Temple's bound with a proved gap for an acyclic C₈H₁₀ cation in the Hubbard model

The neutral parent is C₈H₁₀, with the SMILES [CH2]C([CH2])=CC=CC=C. Its eight carbons, numbered in that order, have one π orbital each, and the seven bonds are 1–2–3, 4–5–6–7–8 and 2–4. The Hamiltonian is H = −t Σ hᵢⱼ + U Σ nᵢ↑nᵢ↓, where hᵢⱼ = Σσ (c†ᵢσ cⱼσ + h.c.) hops along a bond. Here t = 1 and U = 1, so energies are in units of t.

With seven π electrons and total spin 1/2, this finite lattice model has 2,352 multiplets, with energies E₀ ≤ E₁ ≤ …. We bound E₀ from both sides, using only products of the Hamiltonian with vectors.

Bounds are rounded outwards: lower ones (including Temple's ρ) down, and upper ones (the mean energies) up. Differences and percentages come from the printed numbers.

Temple's inequality says that a state with mean energy m and variance σ² gives E₀ ≥ m − σ²/(ρ − m), provided that m < ρ ≤ E₁. It follows from ⟨(H − E₀)(H − ρ)⟩ ≥ 0. A Ritz value for E₁ is an upper bound, so it can't serve as ρ. But the repulsion is positive, so no level Eⱼ falls as U grows, and at U = 0 all are known. The Hückel levels are ±1.9499, ±1.5637, ±0.8678 and 0 (twice). Listing their occupations from the lowest up, the free doublets begin:

level | occupations | energy
E₀–E₁ | 2221, 22201 | −8.7628
E₂–E₆ | 222001, 22111, 2212, … | −7.8950
E₇–E₁₁ | 2220001, 21211, 2122, … | −7.1991
E₁₂–E₁₇ | 221101, 221011, 22012, … | −7.0272

The free E₁ gives ρ = −8.763, but at U = 1 the best trial state has m = −7.476188, which is above it. So start from E₁₂ ≥ −7.028 and raise U in steps, with the start and the steps planned from the numerical low spectrum up to the final U. Eⱼ ≥ x means that at most j levels lie below x, so finding i of them in a window under x leaves at most j − i below the window, there and at all larger U. Residuals verify each value to 10⁻⁴ (0.03 s in all, without the planning).

U | known | eigenvalues found below that | conclusion
0.05 | E₁₂ ≥ −7.028 | −7.1084, −7.1193, −7.1234, −7.1255, −7.1295 | E₇ ≥ −7.130
0.4 | E₇ ≥ −7.130 | −7.1842, −7.2821, −7.3156, −7.3316, −7.3626 | E₂ ≥ −7.363
0.95 | E₂ ≥ −7.363 | −7.423905 | E₁ ≥ −7.425

So ρ = −7.425 is valid at U = 1, whereas such a chain from E₂ or E₇ is estimated to end near −7.95 or −7.49. The trial states are Lanczos vectors grown from the best combination of the two lowest free doublets, which has Σ⟨nᵢ↑nᵢ↓⟩ = 1.439, and so m ≈ −8.7628 + 1×1.439. The tridiagonal matrix begins with −7.32, −2.40, −1.55, 1.10, 0.60 on its diagonal and 0.80, 1.95, 3.11, 3.96 beside it. Lehmann's bound is Temple's for the vector of the same Krylov space that makes it highest. Widths are shares of the 0.153 that m gains in all.

Lanczos steps | m ≥ E₀ | σ² | ρ − m | Temple | width | Lehmann | width
0 | −7.323 | 0.635 | −0.102 | no bound | – | no bound | –
1 | −7.44968 | 0.0923 | 0.02468 | −11.2 | 2451% | −11.0 | 2320%
2 | −7.4674 | 0.0329 | 0.0424 | −8.25 | 512% | −8.04 | 374%
3 | −7.4722 | 0.0114 | 0.0472 | −7.72 | 162% | −7.64 | 110%
4 | −7.474 | 0.00648 | 0.049 | −7.61 | 89% | −7.546 | 47%
6 | −7.475 | 0.00157 | 0.050 | −7.507 | 21% | −7.492 | 11%
8 | −7.4760 | 0.000399 | 0.0510 | −7.4839 | 5.2% | −7.4798 | 2.5%
10 | −7.47617 | 0.000060 | 0.05117 | −7.4774 | 0.80% | −7.47687 | 0.46%
12 | −7.476188 | 0.0000063 | 0.051188 | −7.47632 | 0.086% | −7.476270 | 0.054%

Taking E₀ ≈ −7.476188, after three steps the upper bound is off by 0.0040 and Temple's by 0.24. The inequality allows the admixed states to sit at ρ, 0.0512 above E₀, while their typical excitation energy σ²/(m − E₀) is 0.0114/0.0040 ≈ 2.9. The numerical E₁ ≈ −7.361 in place of ρ would narrow Temple's last bracket by a factor of 2.25. Temple's last bound is −7.47632, and Lehmann's best gives −7.476270 ≤ E₀ ≤ −7.476188. This doublet is nondegenerate, with the next at least 0.051188 higher.